Slowest relaxation of a stirred mixture of 4 species

N particles react by
2A ⇌ A + B, k = 2 forward, 2 back
2A ⇌ 2B, k = 3 forward, 3 back
A + C ⇌ 2D, k = 12 forward, 9 back
A + D ⇌ B + D, k = 3 forward, 3 back
2B ⇌ 2C, k = 18 forward, 2 back
B + C ⇌ C + D, k = 6 forward, 3 back
B + D ⇌ C + D, k = 9 forward, 3 back
at rates k·nn′/N, or k·n(n − 1)/N for like reactants. Bound the master equation's least nonzero decay rate Δ, over all compositions, as N → ∞.

All bounds are rounded outwards (lower ones down, upper ones up). The percentage width comes from the printed bounds.

Write dp/dt = −Hp/N. Detailed balance holds at A:B:C:D = 1:1:3:2, so H is similar to a sum of positive terms hᵢⱼ, one for each pair of particles. Two particles: H = [[10,−2,−6,0], [−4,2,0,0], [−6,0,42,−4], [0,0,−36,4]] on AA,AB,BB,CC; H = [[12,−18], [−12,18]] on AC,DD; H = [[3,0,−3,0], [0,6,0,−3], [−3,0,12,−3], [0,−6,−9,6]] on AD,BC,BD,CD. So a pair term has norm at most 46.392.

Upper bounds. The fractions obey a′ = −8a² + 2ab − 12ac − 3ad + 6b² + 3bd + 9d², b′ = 8a² − 2ab + 3ad − 42b² − 6bc − 12bd + 4c² + 6cd, c′ = −12ac + 36b² + 9bd − 4c² − 3cd + 9d², d′ = 24ac + 6bc − 3cd − 18d². Near an equilibrium, linear observables are eigenfunctions up to an error of order 1/√N, so each nonzero eigenvalue x of the linearized dynamics is at least Δ. Its matrix is minus the Jacobian. For example, by composition A:B:C:D,
1:1:3:2 has [[56,−20,12,−36], [−20,128,−30,−9], [36,−90,42,−36], [−72,−18,−24,81]]/7, x(49x³ − 2149x² + 26052x − 60480) = 0, so Δ ≤ 3.024.

Lower bounds. H² sums products of pair terms that coincide (≥ 0), share one particle (T) or are disjoint (R ≥ 0). If T + tR ≥ κH for n particles and some fixed t, averaging over the n-subsets of N particles gives T + tR(n − 3)/(N − 3) ≥ κH(N − 2)/(n − 2). For large N the left side is at most H², so Δ ≥ κ/(n − 2).

Lower bounds on Δ as n grows. Knabe's version uses only the n-particle gap ε and the pair term's norm, and the other columns are κ/(n − 2):
n | largest matrix | gap ε of H ≥ | Knabe (ε − 46.392)/(n − 2) | t = 0 | t = 1 | t = 100 | seconds
3 | 20 | 3.007 | none | fails (≈ −12) | fails (≈ −12) | fails (≈ −12) | 0.02
4 | 35 | 6.747 | none | fails (≈ −6.4) | fails (≈ −3.7) | 2.38 | 0.03
5 | 56 | 10.02 | none | fails (≈ −3.3) | 0.144 | 2.943 | 0.04
7 | 120 | 16.25 | none | fails (≈ −0.59) | 1.65 | 2.988 | 0.07
10 | 286 | 25.41 | none | 0.993 | 2.21 | 3.004 | 0.4

So 3.004 ≤ Δ ≤ 3.024, a width of 0.66% of the upper bound. A worst state (uncertified) at n = 10, t = 100 has mean composition 18:13:42:27%, against 14:14:43:29% for the best equilibrium above.